Order of two Bloch levels at M in a hexagonal lattice with plane group p6

A particle in the infinite continuum has H = −∇² + V, with

V = −0.5 C₁ − 0.2 C₂ + 0.2 C₃
C₁ = cos x + cos y + cos(x − y)
C₂ = cos(3x − y) + cos(2x − 3y) + cos(x + 2y)
C₃ = cos 3x + cos 3y + cos(3x − 3y)

The coordinates are the phases bᵢ·r of the cell's reciprocal basis, so ∇² = ∂x² + ∂x∂y + ∂y², with energies in units of ħ²b₁²/2m. Reciprocal vectors G = (h, j) have integer entries, and |G|² = h² + hj + j².

At Bloch vector k = (1/2, 0), sector A is odd under (x, y) → (−x, −y). Sector B is even under (−x, −y). Bound their lowest levels, E_A and E_B, and Δ = E_B − E_A.

Bounds are rounded outwards (lower ones down, upper ones up), and each term in a sum's upper bound is rounded up. Percentages, and bounds on Δ for this V, come from the printed numbers.

Term by term V ≥ −(0.5×3 + 0.2×3 + 0.2×3) = −2.7, and subdividing the cell proves V ≥ v = −1.51.

Sector A has symmetrized waves of kinetic energy 0.25, 0.75, 1.75, …, of which 15 are needed.

function | kinetic energy t | mean square
f₁ = sin(x/2) | 0.25 | 1/2
f₂ = sin(3x/2 − y) | 1.75 | 1/2
f₃ = sin(x/2 + y) | 1.75 | 1/2
f₄ = sin(3x/2) | 2.25 | 1/2
f₅ = sin(5x/2 − y) | 4.75 | 1/2
f₆ = sin(x/2 + 2y) | 5.25 | 1/2
f₇ = sin(5x/2) | 6.25 | 1/2
f₈ = sin(3x/2 − 3y) | 6.75 | 1/2
f₉ = sin(5x/2 − 3y) | 7.75 | 1/2
f₁₀ = sin(x/2 − 3y) | 7.75 | 1/2
f₁₁ = sin(3x/2 + 2y) | 9.25 | 1/2
f₁₂ = sin(7x/2 − y) | 9.75 | 1/2
f₁₃ = sin(7x/2 − 3y) | 10.75 | 1/2
f₁₄ = sin(x/2 + 3y) | 10.75 | 1/2
f₁₅ = sin(7x/2) | 12.25 | 1/2

C₁f₁ = −(1/2) f₁ + (1/2) f₂ + (1/2) f₃ + (1/2) f₄
C₂f₁ = −(1/2) f₅ − (1/2) f₆ − (1/2) f₈ + (1/2) f₉ + (1/2) f₁₁ + (1/2) f₁₂
C₃f₁ = −(1/2) f₇ − (1/2) f₉ + (1/2) f₁₀ + (1/2) f₁₃ + (1/2) f₁₄ + (1/2) f₁₅
Vf₁ = 0.25 f₁ − 0.25 f₂ − 0.25 f₃ − 0.25 f₄ + 0.1 f₅ + 0.1 f₆ − 0.1 f₇ + 0.1 f₈ − 0.2 f₉ + 0.1 f₁₀ − 0.1 f₁₁ − 0.1 f₁₂ + 0.1 f₁₃ + 0.1 f₁₄ + 0.1 f₁₅

So f₁ has energy θ = 0.25 + 0.25 = 0.5, and squared couplings (after normalization) w₂ = 0.25² = 0.0625, w₃ = 0.25² = 0.0625, w₄ = 0.25² = 0.0625, w₅ = 0.1² = 0.01, w₆ = 0.1² = 0.01, w₇ = 0.1² = 0.01, w₈ = 0.1² = 0.01, w₉ = 0.2² = 0.04, w₁₀ = 0.1² = 0.01, w₁₁ = 0.1² = 0.01, w₁₂ = 0.1² = 0.01, w₁₃ = 0.1² = 0.01, w₁₄ = 0.1² = 0.01 and w₁₅ = 0.1² = 0.01. W = V − v is nonnegative with mean 1.76 in f₁, so Cauchy–Schwarz gives W ≥ |Wf₁⟩⟨Wf₁|/⟨f₁, Wf₁⟩ (Aronszajn). This rank-one term lifts the lowest level of −∇² + v from −1.26 to at least E, for any E between that and the next level, −0.76, at which Σ w/(t + v − E) ≤ 1.76²/(E + 1.26) − 1.76. At E = −0.77 the left side is 0.125/1.01 + 0.0625/1.51 + 0.01/4.01 + 0.01/4.51 + 0.01/5.51 + 0.01/6.01 + 0.05/7.01 + 0.01/8.51 + 0.01/9.01 + 0.02/10.01 + 0.01/11.51 ≤ 0.124 + 0.042 + 0.003 + 0.003 + 0.002 + 0.002 + 0.008 + 0.002 + 0.002 + 0.002 + 0.001 = 0.191 and the right is at least 4.561, so E_A ≥ −0.77. V averages 0 in f₂, so f₁ + u f₂ has energy (0.5 − 0.5 u + 1.75 u²)/(1 + u²), and u = 0.19 gives E_A ≤ 0.46.

Sector B starts at t = 0.25, 0.75, 1.75, …, of which 16 are needed.

function | t | mean square
g₁ = cos(x/2) | 0.25 | 1/2
g₂ = cos(x/2 − y) | 0.75 | 1/2
g₃ = cos(3x/2 − y) | 1.75 | 1/2
g₄ = cos(x/2 + y) | 1.75 | 1/2
g₅ = cos(3x/2) | 2.25 | 1/2
g₆ = cos(5x/2 − y) | 4.75 | 1/2
g₇ = cos(x/2 + 2y) | 5.25 | 1/2
g₈ = cos(5x/2) | 6.25 | 1/2
g₉ = cos(3x/2 − 3y) | 6.75 | 1/2
g₁₀ = cos(5x/2 − 3y) | 7.75 | 1/2
g₁₁ = cos(x/2 − 3y) | 7.75 | 1/2
g₁₂ = cos(3x/2 + 2y) | 9.25 | 1/2
g₁₃ = cos(7x/2 − y) | 9.75 | 1/2
g₁₄ = cos(7x/2 − 3y) | 10.75 | 1/2
g₁₅ = cos(x/2 + 3y) | 10.75 | 1/2
g₁₆ = cos(7x/2) | 12.25 | 1/2

C₁g₁ = (1/2) g₁ + g₂ + (1/2) g₃ + (1/2) g₄ + (1/2) g₅
C₂g₁ = (1/2) g₆ + (1/2) g₇ + (1/2) g₉ + (1/2) g₁₀ + (1/2) g₁₂ + (1/2) g₁₃
C₃g₁ = (1/2) g₈ + (1/2) g₁₀ + (1/2) g₁₁ + (1/2) g₁₄ + (1/2) g₁₅ + (1/2) g₁₆
Vg₁ = −0.25 g₁ − 0.5 g₂ − 0.25 g₃ − 0.25 g₄ − 0.25 g₅ − 0.1 g₆ − 0.1 g₇ + 0.1 g₈ − 0.1 g₉ + 0.1 g₁₁ − 0.1 g₁₂ − 0.1 g₁₃ + 0.1 g₁₄ + 0.1 g₁₅ + 0.1 g₁₆

Here θ = 0.25 − 0.25 = 0, and w₂ = 0.5² = 0.25, w₃ = 0.25² = 0.0625, w₄ = 0.25² = 0.0625, w₅ = 0.25² = 0.0625, w₆ = 0.1² = 0.01, w₇ = 0.1² = 0.01, w₈ = 0.1² = 0.01, w₉ = 0.1² = 0.01, w₁₁ = 0.1² = 0.01, w₁₂ = 0.1² = 0.01, w₁₃ = 0.1² = 0.01, w₁₄ = 0.1² = 0.01, w₁₅ = 0.1² = 0.01 and w₁₆ = 0.1² = 0.01. Now W has mean 1.26, and E = −0.86 lies between −1.26 and −0.76. The sum is 0.25/0.1 + 0.125/1.1 + 0.0625/1.6 + 0.01/4.1 + 0.01/4.6 + 0.01/5.6 + 0.01/6.1 + 0.01/7.1 + 0.01/8.6 + 0.01/9.1 + 0.02/10.1 + 0.01/11.6 ≤ 2.500 + 0.114 + 0.040 + 0.003 + 0.003 + 0.002 + 0.002 + 0.002 + 0.002 + 0.002 + 0.002 + 0.001 = 2.673, against 1.26²/0.4 − 1.26 ≥ 2.709, so E_B ≥ −0.86. V averages 0 in g₂, so g₁ + u g₂ has energy (−u + 0.75 u²)/(1 + u²), and u = 0.5 gives E_B ≤ −0.25.

So far −1.32 ≤ Δ ≤ 0.52, which leaves the order open. Now let P project on a sector's n functions of least kinetic energy, listed above or not. Ritz's upper bound ignores the rest. Schur's lower bound keeps the couplings to them, but lowers V to −1.51 among them. Aronszajn's lowers W = V + 1.51 ≥ 0 to WP(PWP)⁻¹PW, and also bounds the second level, which Temple's inequality needs.

sector | n | Ritz (upper) | Schur | Aronszajn | Temple | (upper − best lower)/splitting | time
A | 1 | 0.50 | −0.77 | −0.77 | no bound | 167% | 3 ms
A | 4 | 0.41 | 0.19 | 0.22 | −1.58 | 25% | 3 ms
A | 9 | 0.350 | 0.328 | 0.329 | −0.242 | 2.8% | 3 ms
A | 21 | 0.33389 | 0.33309 | 0.33310 | 0.29459 | 0.10% | 4 ms
A | 48 | 0.3331907 | 0.3331876 | 0.3331876 | 0.3328199 | 0.00041% | 7 ms
B | 1 | 0.00 | −1.04 | −0.86 | no bound | 113% | 2 ms
B | 4 | −0.360 | −0.483 | −0.453 | −0.559 | 12% | 3 ms
B | 9 | −0.4201 | −0.4274 | −0.4270 | −0.4550 | 0.91% | 4 ms
B | 21 | −0.42517 | −0.42587 | −0.42586 | −0.43162 | 0.091% | 4 ms
B | 48 | −0.42579077 | −0.42579165 | −0.42579164 | −0.42581006 | 0.00011% | 7 ms

Hence −0.75898234 ≤ Δ ≤ −0.75897837, and B is lower. Among all the levels at this k (uncertified), E_A is band 2 and E_B is band 1.

First-order perturbation theory gives Δ = −0.5. Second order gives 0.5 − 0.125/1.5 − 0.0625/2 − 0.01/4.5 − 0.01/5 − 0.01/6 − 0.01/6.5 − 0.05/7.5 − 0.01/9 − 0.01/9.5 − 0.02/10.5 − 0.01/12 ≈ 0.3664 for A, which is provably too high, by about 4.4% of |Δ|. For B it gives 0 − 0.25/0.5 − 0.125/1.5 − 0.0625/2 − 0.01/4.5 − 0.01/5 − 0.01/6 − 0.01/6.5 − 0.01/7.5 − 0.01/9 − 0.01/9.5 − 0.02/10.5 − 0.01/12 ≈ −0.6282, which is provably too low, by about 27% of |Δ|.

With λV in place of V, the two unrounded second-order sums predict Δ ≈ −0.5 λ − 0.49467 λ².

λ | predicted | certified Δ
−1 | 0.00533 | [0.158, 0.159]
0.25 | −0.156 | [−0.153, −0.152]
0.5 | −0.374 | [−0.345, −0.344]
1 | −0.995 | [−0.759, −0.758]
2 | −2.98 | [−1.46, −1.45]
4 | −9.91 | [−2.29, −2.28]